Moment bounds for a square of two-orbital ions with 10 electrons

The cluster has eight orbitals and 10 electrons, with model parameters in eV:
- ions A, B, C and D: orbitals a and b at ε = 0, with b raised by 0.5; U = 2, J = 0.3
Each atom has Σ εᵢnᵢ + U Σ nᵢ↑nᵢ↓, plus Kanamori's (U − 5J/2)nᵢnⱼ − 2J Sᵢ·Sⱼ + J(c†ᵢ↑c†ᵢ↓cⱼ↓cⱼ↑ + h.c.) for each pair of its orbitals. The hopping −t Σσ (c†ᵢσ cⱼσ + h.c.) has t = 0.2 for A(a)–B(a), B(a)–C(a), C(a)–D(a) and A(a)–D(a); t = 0.1 for A(b)–B(b), B(b)–C(b), C(b)–D(b) and A(b)–D(b).

E(S) is this finite model's lowest energy with total spin S, measured from 13.2 eV, the rounded minimum without hopping. Do high-degree operators on single atoms or bilinears between atoms give the better lower bound?

Bounds are rounded outwards (lower ones down, upper ones up, after a tiny safety margin that can shift even round values). Gaps and percentages come from the printed numbers.

Writing n(s) for n electrons with spin s, the interacting atoms have these lowest energies at and near their fillings:
- A, B, C and D: 1(1/2) at 0; 2(0) at 1.917; 2(1) at 1.6; 3(1/2) at 5; 4(0) at 10

Without hopping, a lowest state has 2(1) on A, 2(1) on B, 3(1/2) on C and 3(1/2) on D, at 1.6 + 1.6 + 5 + 5. With it, numerical eigenvectors give E(0) ≤ −0.5764, E(1) ≤ −0.5593, E(2) ≤ −0.5284 and E(3) ≤ −0.3999. For certified lower bounds we minimize ⟨H⟩ over symmetric moments that make ⟨X†Y⟩ positive semidefinite for X and Y in one list for the whole cluster, in a state annihilated by Σnᵢ − 10, by the total Sᶻ − S and S⁺, and by operators that lead to an impossible sector. The list always has 1, c, c† and the bilinears within each atom.

One route adds the bilinears between atoms, which gives the D, Q and G conditions. The other makes each interacting atom's density matrix positive, and adds the spin-½ parts of its cubic operators c†cc and quintic ones c†c†ccc, with adjoints, in which just one orbital, a hopping one, appears an odd number of times. For example, with A's orbitals numbered in order, the commutator of c₁↑ with that atom's energy is 2n₁↓c₁↑ + 1.1n₂↑c₁↑ + 1.4n₂↓c₁↑ − 0.3S⁻₂c₁↓ + 0.3c†₁↓c₂↓c₂↑. Spin dressing adds Sᶻc↑ + S⁻c↓, with an ion's spin and another atom's hopping electron.

constraints | moments for each S | seconds | E(0) ≥ | E(1) ≥ | E(2) ≥ | gap/|E(0)|
atomic density matrices | 44, 85, 85 | 0.4 | −1.201 | −1.201 | −0.801 | 108%
those + cubic | 100, 197, 197 | 1.0 | −0.705 | −0.675 | −0.6028 | 22%
those + cubic + quintic | 220, 437, 437 | 2.0 | −0.6657 | −0.6487 | −0.5894 | 15%
DQG | 114, 260, 260 | 1.3 | −0.799 | −0.752 | −0.6217 | 39%
DQG + atomic density matrices | 117, 265, 265 | 3.0 | −0.702 | −0.664 | −0.5422 | 22%
both routes | 277, 585, 585 | 4.9 | −0.6516 | −0.6285 | −0.5316 | 13%
both + spin dressing | 365, 773, 773 | 10 | −0.6040 | −0.5921 | −0.5306 | 4.8%

For the singlet, which hopping takes down to −0.576 eV, DQG leaves 2.5 times the gap that the atomic route does. The trial states put the triplet 17.1 meV above the singlet, but the best bracket on E(1) is 32.8 meV wide, so the table doesn't prove that order. These are some uncertified optimal moments for S = 0, each rounded on its own, where a hop is Σσ (c†c + h.c.).

mean of | first row | with cubic | DQG | last row | trial state, symmetrized
electrons in A(a) | 1.500 | 1.503 | 1.466 | 1.498 | 1.500
electrons in A(b) | 1.000 | 0.997 | 1.034 | 1.002 | 1.000
spin squared on A | 1.375 | 1.283 | 1.297 | 1.301 | 1.341
hop A(a)–B(a) | 1.000 | 0.766 | 0.704 | 0.758 | 0.758
hop A(b)–B(b) | 1.000 | 0.580 | 0.412 | 0.322 | 0.121
spin product of A and B | −0.678 | −0.509 | −0.549 | −0.441 | −0.100

Scaling every hopping changes the comparison as follows.

S | factor | E(S) ≤ | with cubic | gap | DQG | gap
0 | 0.25 | −0.1283 | −0.1420 | 11% | −0.370 | 188%
0 | 0.5 | −0.2677 | −0.3108 | 16% | −0.474 | 77%
0 | 2 | −1.4000 | −1.626 | 16% | −1.624 | 16%
0 | 4 | −3.4064 | −3.781 | 11% | −3.604 | 5.8%
1 | 0.25 | −0.1228 | −0.1392 | 13% | −0.366 | 198%
1 | 0.5 | −0.2575 | −0.3013 | 17% | −0.455 | 77%
1 | 2 | −1.3381 | −1.554 | 16% | −1.527 | 14%
1 | 4 | −3.2882 | −3.619 | 10% | −3.433 | 4.4%
2 | 0.25 | −0.1209 | −0.1333 | 10% | −0.342 | 183%
2 | 0.5 | −0.2494 | −0.2801 | 12% | −0.401 | 61%
2 | 2 | −1.1641 | −1.327 | 14% | −1.2073 | 3.7%
2 | 4 | −2.6122 | −2.971 | 14% | −2.6357 | 0.90%